The cost of spin 22 in Ho²³⁺

In atomic units and in the continuum, 44 electrons around a fixed charge 67 have H = Σ (pᵢ²/2 − 67/rᵢ) + Σ 1/rᵢⱼ, with 946 pairs. E is the lowest energy, and E′ the lowest with 44 spins up and 0 down (total spin 22). Bound Δ = E′ − E.

Final and intermediate bounds are rounded outwards (lower ones down, upper ones up), with their coefficients rounded in the safe direction. Percentages come from the printed numbers.

1. Bare shells. Each spin has n² places at −4489/(2n²). Freely filled, the shells hold 2, 8, 18, 16. At spin 22 they hold 1, 4, 9, 16, 14 up. Without repulsion,
E ≥ −(4489/2)·(2 + 8/4 + 18/9 + 16/16) = −31423/2 ≥ −15712,
E′ ≥ −(4489/2)·(1 + 4/4 + 9/9 + 16/16 + 14/25) ≥ −10235.

2. Screened shells. Let v = δ/(e^(δr) − 1). Lowering the centrifugal 1/r² to v² + δv makes −67v solvable (Eckart), with levels −(67/n − nδ/2)²/2 for all ℓ < n. Once n²δ ≥ 134 a level counts as 0, which is higher. The two fillings give at least
S = −(67 − δ/2)² − 4(67/2 − δ)² − 9(67/3 − 3δ/2)² − 8(67/4 − 2δ)² = −31423/2 + 1474δ − 113δ²/2;
S′ = −(1/2)(67 − δ/2)² − 2(67/2 − δ)² − (9/2)(67/3 − 3δ/2)² − 8(67/4 − 2δ)² − 7(13.4 − 5δ/2)² = −10234.92 + 1474δ − 88δ².
A cloud with potential Q(1/r − v) turns p²/2 − 67/r into Q/67 of the screened operator plus 1 − Q/67 of the bare one, and each is filled separately.

3. Onsager's inequality. The kernel (1 − e^(−μr))/r < 1/r is positive definite, and completing its square about a potential u(r)/r with u(0) = 0 gives Σ 1/rᵢⱼ ≥ Σ u(rᵢ)/rᵢ − ½∫(u′² + u″²/μ²)dr − 22μ. For u = Q(1 − rv) the integral term is Q²(δ + δ³/(5μ²))(15 − π²)/36, and (15 − π²)/36 < 1/7. Here and below, the rows show each energy's best Q from a scan of integers, and one other.
Q = 44, μ = 1.7δ: E ≥ (44/67)S − (23/67)·15712 − (1936/7 + 1936/(35·1.7²) + 44·1.7/2)δ ≥ −15712 + 634.8δ − 37.11δ², at least −12998 for δ = 8.6.
Q = 51, μ = 1.9δ: E ≥ (51/67)S − (16/67)·15712 − (2601/7 + 2601/(35·1.9²) + 44·1.9/2)δ ≥ −15712 + 688.0δ − 43.01δ², at least −12961 for δ = 8.
Q = 44, μ = 1.7δ: E′ ≥ (44/67)S′ − (23/67)·10235 − (1936/7 + 1936/(35·1.7²) + 44·1.7/2)δ ≥ −10235 + 634.8δ − 57.80δ², at least −8493 for δ = 5.5.
Q = 51, μ = 1.9δ: E′ ≥ (51/67)S′ − (16/67)·10235 − (2601/7 + 2601/(35·1.9²) + 44·1.9/2)δ ≥ −10235 + 688.0δ − 66.99δ², at least −8469 for δ = 5.1.

4. Trial states. For this bound, take the fillings 1s² 2p⁶ 2s² 3d¹⁰ 3s² 3p⁶ 4f¹⁴ 4s² and 1s¹ 2p³ 2s¹ 3d⁵ 3s¹ 3p³ 4f⁷ 4s¹ 4p³ 4d⁵ 5g⁹ 5s¹ 5p³ 5d¹, which needn't be the atom's own. Average over determinants and drop exchange. By Newton's theorem each pair repels by at most ⟨1/r⟩ of its later member, so each subshell sees a point charge Z* and can be hydrogenic. Within a nodeless one there is a further factor 1 − C(4n, 2n)/16ⁿ, at most 5/8 for 1s, 0.73 for 2p, 0.78 for 3d, 0.81 for 4f and 0.83 for 5g. Some combination of hydrogenic 3d, 4d and 5d is orthogonal to the 3d and 4d already chosen, and serves as 5d with energy at most −Z*²/50; likewise for 2s, 3s, 3p, 4s, 4p, 4d, 5s and 5p.
1s²: Z* = 67 − 5/16 = 66.6875, energy −2·66.6875²/2 ≤ −4447
2p⁶: Z* = 67 − 2 − 2.5·0.73 = 63.175, energy −6·63.175²/8 ≤ −2993
2s²: Z* = 67 − 8 − 0.5 = 58.5, energy −2·58.5²/8 ≤ −855
3d¹⁰: Z* = 67 − 10 − 4.5·0.78 = 53.49, energy −10·53.49²/18 ≤ −1589
3s²: Z* = 67 − 20 − 0.5 = 46.5, energy −2·46.5²/18 ≤ −240
3p⁶: Z* = 67 − 22 − 2.5 = 42.5, energy −6·42.5²/18 ≤ −602
4f¹⁴: Z* = 67 − 28 − 6.5·0.81 = 33.735, energy −14·33.735²/32 ≤ −497
4s²: Z* = 67 − 42 − 0.5 = 24.5, energy −2·24.5²/32 ≤ −37
The sum gives E ≤ −11260.
1s¹ (1↑, 0↓): Z* = 67, energy −67²/2 ≤ −2244
2p³ (3↑, 0↓): Z* = 67 − 1 − 0.73 = 65.27, energy −3·65.27²/8 ≤ −1597
2s¹ (1↑, 0↓): Z* = 67 − 4 = 63, energy −63²/8 ≤ −496
3d⁵ (5↑, 0↓): Z* = 67 − 5 − 2·0.78 = 60.44, energy −5·60.44²/18 ≤ −1014
3s¹ (1↑, 0↓): Z* = 67 − 10 = 57, energy −57²/18 ≤ −180
3p³ (3↑, 0↓): Z* = 67 − 11 − 1 = 55, energy −3·55²/18 ≤ −504
4f⁷ (7↑, 0↓): Z* = 67 − 14 − 3·0.81 = 50.57, energy −7·50.57²/32 ≤ −559
4s¹ (1↑, 0↓): Z* = 67 − 21 = 46, energy −46²/32 ≤ −66
4p³ (3↑, 0↓): Z* = 67 − 22 − 1 = 44, energy −3·44²/32 ≤ −181
4d⁵ (5↑, 0↓): Z* = 67 − 25 − 2 = 40, energy −5·40²/32 = −250
5g⁹ (9↑, 0↓): Z* = 67 − 30 − 4·0.83 = 33.68, energy −9·33.68²/50 ≤ −204
5s¹ (1↑, 0↓): Z* = 67 − 39 = 28, energy −28²/50 ≤ −15
5p³ (3↑, 0↓): Z* = 67 − 40 − 1 = 26, energy −3·26²/50 ≤ −40
5d¹ (1↑, 0↓): Z* = 67 − 43 = 24, energy −24²/50 ≤ −11
The sum gives E′ ≤ −7361.

Result: Δ ≥ 11260 − 8469 = 2791 and Δ ≤ 12961 − 7361 = 5600. So the ground state of Ho²³⁺ has spin at most 21. The bare shells already prove this, with Δ ≥ 1025. The interval from 2791 to 5600 is 51.3% as wide as the bare value of Δ, which step 1 puts at 15712 − 10235 = 5477. A numerical mean field gives −11846 and −7785, so Δ ≈ 4061 (uncertified).

Second case. The cost of spin 22 in U⁴⁸⁺. 44 electrons around a fixed charge 92 have H = Σ (pᵢ²/2 − 92/rᵢ) + Σ 1/rᵢⱼ, with 946 pairs.

1. Bare shells. Each spin has n² places at −4232/n². Freely filled, the shells hold 2, 8, 18, 16. At spin 22 they hold 1, 4, 9, 16, 14 up. Without repulsion,
E ≥ −4232·(2 + 8/4 + 18/9 + 16/16) ≥ −29630,
E′ ≥ −4232·(1 + 4/4 + 9/9 + 16/16 + 14/25) ≥ −19300.

2. Screened shells. The two fillings give at least
S = −(92 − δ/2)² − 4(46 − δ)² − 9(92/3 − 3δ/2)² − 8(23 − 2δ)² = −29624 + 2024δ − 113δ²/2;
S′ = −(1/2)(92 − δ/2)² − 2(46 − δ)² − (9/2)(92/3 − 3δ/2)² − 8(23 − 2δ)² − 7(18.4 − 5δ/2)² = −19297.92 + 2024δ − 88δ².

3. Onsager's inequality. The kernel (1 − e^(−μr))/r < 1/r is positive definite, and completing its square about a potential u(r)/r with u(0) = 0 gives Σ 1/rᵢⱼ ≥ Σ u(rᵢ)/rᵢ − ½∫(u′² + u″²/μ²)dr − 22μ.
Q = 44, μ = 1.7δ: E ≥ (11/23)S − (12/23)·29630 − (1936/7 + 1936/(35·1.7²) + 44·1.7/2)δ ≥ −29630 + 634.8δ − 27.03δ², at least −25910 for δ = 12.
Q = 50, μ = 1.9δ: E ≥ (25/46)S − (21/46)·29630 − (2500/7 + 2500/(35·1.9²) + 44·1.9/2)δ ≥ −29630 + 681.2δ − 30.71δ², at least −25860 for δ = 11.
Q = 44, μ = 1.7δ: E′ ≥ (11/23)S′ − (12/23)·19300 − (1936/7 + 1936/(35·1.7²) + 44·1.7/2)δ ≥ −19300 + 634.8δ − 42.09δ², at least −16910 for δ = 7.5.
Q = 50, μ = 1.9δ: E′ ≥ (25/46)S′ − (21/46)·19300 − (2500/7 + 2500/(35·1.9²) + 44·1.9/2)δ ≥ −19300 + 681.2δ − 47.83δ², at least −16880 for δ = 7.1.

4. Trial states.
1s²: Z* = 92 − 5/16 = 91.6875, energy −2·91.6875²/2 ≤ −8406
2p⁶: Z* = 92 − 2 − 2.5·0.73 = 88.175, energy −6·88.175²/8 ≤ −5831
2s²: Z* = 92 − 8 − 0.5 = 83.5, energy −2·83.5²/8 ≤ −1743
3d¹⁰: Z* = 92 − 10 − 4.5·0.78 = 78.49, energy −10·78.49²/18 ≤ −3422
3s²: Z* = 92 − 20 − 0.5 = 71.5, energy −2·71.5²/18 ≤ −568
3p⁶: Z* = 92 − 22 − 2.5 = 67.5, energy −6·67.5²/18 ≤ −1518
4f¹⁴: Z* = 92 − 28 − 6.5·0.81 = 58.735, energy −14·58.735²/32 ≤ −1509
4s²: Z* = 92 − 42 − 0.5 = 49.5, energy −2·49.5²/32 ≤ −153
The sum gives E ≤ −23150.
1s¹ (1↑, 0↓): Z* = 92, energy −92²/2 = −4232
2p³ (3↑, 0↓): Z* = 92 − 1 − 0.73 = 90.27, energy −3·90.27²/8 ≤ −3055
2s¹ (1↑, 0↓): Z* = 92 − 4 = 88, energy −88²/8 = −968
3d⁵ (5↑, 0↓): Z* = 92 − 5 − 2·0.78 = 85.44, energy −5·85.44²/18 ≤ −2027
3s¹ (1↑, 0↓): Z* = 92 − 10 = 82, energy −82²/18 ≤ −373
3p³ (3↑, 0↓): Z* = 92 − 11 − 1 = 80, energy −3·80²/18 ≤ −1066
4f⁷ (7↑, 0↓): Z* = 92 − 14 − 3·0.81 = 75.57, energy −7·75.57²/32 ≤ −1249
4s¹ (1↑, 0↓): Z* = 92 − 21 = 71, energy −71²/32 ≤ −157
4p³ (3↑, 0↓): Z* = 92 − 22 − 1 = 69, energy −3·69²/32 ≤ −446
4d⁵ (5↑, 0↓): Z* = 92 − 25 − 2 = 65, energy −5·65²/32 ≤ −660
5g⁹ (9↑, 0↓): Z* = 92 − 30 − 4·0.83 = 58.68, energy −9·58.68²/50 ≤ −619
5s¹ (1↑, 0↓): Z* = 92 − 39 = 53, energy −53²/50 ≤ −56
5p³ (3↑, 0↓): Z* = 92 − 40 − 1 = 51, energy −3·51²/50 ≤ −156
5d¹ (1↑, 0↓): Z* = 92 − 43 = 49, energy −49²/50 ≤ −48
The sum is −15112, and rounding up, E′ ≤ −15110.

Result: Δ ≥ 23150 − 16880 = 6270 and Δ ≤ 25860 − 15110 = 10750. So the ground state of U⁴⁸⁺ has spin at most 21. The bare shells already prove this, with Δ ≥ 3850. The interval from 6270 to 10750 is 43.4% as wide as the bare value of Δ, which step 1 puts at 29630 − 19300 = 10330. A numerical mean field gives −24106 and −15799, so Δ ≈ 8307 (uncertified).